Stretching zero-point energy of 2-oxazoline

Consider the 5 bonds to hydrogen of 2-oxazoline (SMILES C1=NCCO1), leaving out all other motion: 1 is C–H (1.095 Å, a = 1.89 Å⁻¹); 2 and 3 are C–H (1.103 Å, a = 1.97 Å⁻¹); 4 and 5 are C–H (1.101 Å, a = 1.97 Å⁻¹). With Δrᵢ a bond's extension and aᵢ its Morse parameter, let xᵢ = aᵢΔrᵢ ∈ ℝ, pᵢ = −i∂/∂xᵢ and yᵢ = 1 − exp(−xᵢ). Wilson's kinetic matrix and B3LYP/def2-SVP force constants, rounded and without couplings under 0.4%, give symmetric matrices g and f. In cm⁻¹, H = p·gp + y·fy, with

p·gp = 64.8p₁² + 70.4(p₂² + p₃² + p₄² + p₅²) − 3.2p₂p₃ − 3.5p₄p₅,
y·fy = 39900y₁² + 33600(y₂² + y₃²) + 34000(y₄² + y₅²) + 740y₂y₃ + 670y₄y₅.

Bound its lowest eigenvalue E. All claims are about this model, not about experiment.

Bounds, including any figure marked "at least", are rounded outwards (lower ones down, upper ones up); within lower bounds, ε and d·η/2 are rounded up, and the bonds' energies down, while the full N is shrunk slightly. The percentages below come from the printed numbers.

Uncoupled, each bond would be a Morse oscillator with energy √(gᵢᵢfᵢᵢ) − gᵢᵢ/4, in all 1591.7552 + 2·1520.3987 + 2·1529.5264 = 7691.6054. Since |2gᵢⱼpᵢpⱼ| ≤ ε(gᵢᵢpᵢ² + gⱼⱼpⱼ²) for ε = |gᵢⱼ|/√(gᵢᵢgⱼⱼ), and likewise for f, paying for the cross terms leaves the shares (1, 0.977, 0.977, 0.975, 0.975) of the gᵢᵢ and (1, 0.988, 0.988, 0.99, 0.99) of the fᵢᵢ. So E ≥ 1591.75 + 2·1493.86 + 2·1502.84 = 7585.15, and with one quantum in bond 2 the next level is at least 10469.71.

Completing a square with any vector field F(x) gives p·gp ≥ div F − F·g⁻¹F. Take F = N(y − η) for a matrix N with diagonal d, so that div F = Σdᵢ(1 − yᵢ), and put η = f⁻¹d/2. What remains is a quadratic form, and

E ≥ tr N − d·η/2 whenever f − Nᵀg⁻¹N ⪰ 0.

For N = diag(1607.9, 1528.7, 1528.7, 1535.2, 1535.2) that matrix has the pivots 2.74, 388, 6.15, 501, 7.51, and E ≥ 7735.7 − 84.92. The choice N = √(gf) makes the matrix vanish. Its trace is half the sum of the harmonic frequencies 3057.5, 3070.6, 3093.6, 3117.0, 3215.9, which before their rounding is at least 7777.3015. It has d = (1607.96, 1537.78, 1537.78, 1546.89, 1546.89) and η = (0.0201, 0.0226, 0.0226, 0.0225, 0.0225), whose unrounded values give d·η/2 ≤ 85.8528. A rounded version that passes the test exactly is N = [1607.95, 0, 0, 0, 0; 0, 1537.77, −9.01, 0, 0; 0, −9.01, 1537.77, 0, 0; 0, 0, 0, 1546.89, −11.61; 0, 0, 0, −11.61, 1546.89], which gives 7691.417.

From above, take the product of exp(−bᵢ(1 − mᵢ)xᵢ + bᵢyᵢ), with b = (24.81, 21.85, 21.85, 21.98, 21.98) and means ⟨y⟩ = m = (0.0201, 0.0226, 0.0226, 0.0225, 0.0225). Its energy is 3803.738 (kinetic) + 3803.009 (variances) + 85.585 (m·fm). Ritz's method multiplies it by polynomials in y. Each distance below is to the best opposite bound, 7691.455717 or 7691.455719, relative to the anharmonic correction 85.8528.

method | bound | distance | time
N diagonal | ≥ 7650.78 | 47% | 20 ms
N on bonds that meet (9 entries) | ≥ 7691.4487 | 0.0082% | 30 ms
N full (25 entries) | ≥ 7691.4487 | 0.0082% | 5 ms
degree 0 (1 function) | ≤ 7692.34 | 1.0% | 30 ms
degree 2 (21 functions) | ≤ 7691.470 | 0.017% | 30 ms
degree 4 (126 functions) | ≤ 7691.455733 | 1.9×10⁻⁵% | 40 ms
degree 6 (462 functions) | ≤ 7691.455719 | 2.3×10⁻⁶% | 40 ms

Temple's inequality, with the variance 0.001225 at degree 6 and the next level's bound 10469.71, gives E ≥ 7691.455717. That beats the full N. So 7691.455717 ≤ E ≤ 7691.455719 for 2-oxazoline, and the uncoupled value is too high by at least 0.14.

Forcing some entries of N to zero, and maximizing its trace again, shows what the 5 kinds of pair with the largest |NᵢⱼNⱼᵢ| are worth; the loss is the fall in the lower bound. Couplings are relative to the geometric mean of the diagonal, and the correlation of the y's is the Ritz state's.

pairs | bonds | in g | in f | correlation | loss
(4,5) | C–H, C–H | −0.025 | 0.010 | −0.017 | 23
(2,3) | C–H, C–H | −0.023 | 0.011 | −0.017 | 18
(1,2) (1,3) | C–H, C–H | 0 | 0 | 0.000 | <0.3
(1,4) (1,5) | C–H, C–H | 0 | 0 | 0.000 | <0.3
(2,4) (3,5) | C–H, C–H | 0 | 0 | −2×10⁻¹¹ | <0.3

For other masses, recalculate the full N, and the Ritz value at degree 6 with b and m adapted to the new g. A deuteron on bond 1 makes g₁₁ = 34.95 and 7271.8476 ≤ E ≤ 7271.8547. A deuteron on bond 2 makes g₂₂ = 37.97 and 7290.8306 ≤ E ≤ 7290.8380. A deuteron on bond 4 makes g₄₄ = 37.97 and 7288.3933 ≤ E ≤ 7288.4009. In this model deuterium therefore prefers bond 1 (C–H), by at least 16 cm⁻¹.

Gaps and ratios use the printed bounds unless stated. Intermediate decimals and uncertified values are each rounded from full precision. The final lower bound is from Temple's inequality. The rounded N that is printed proves less.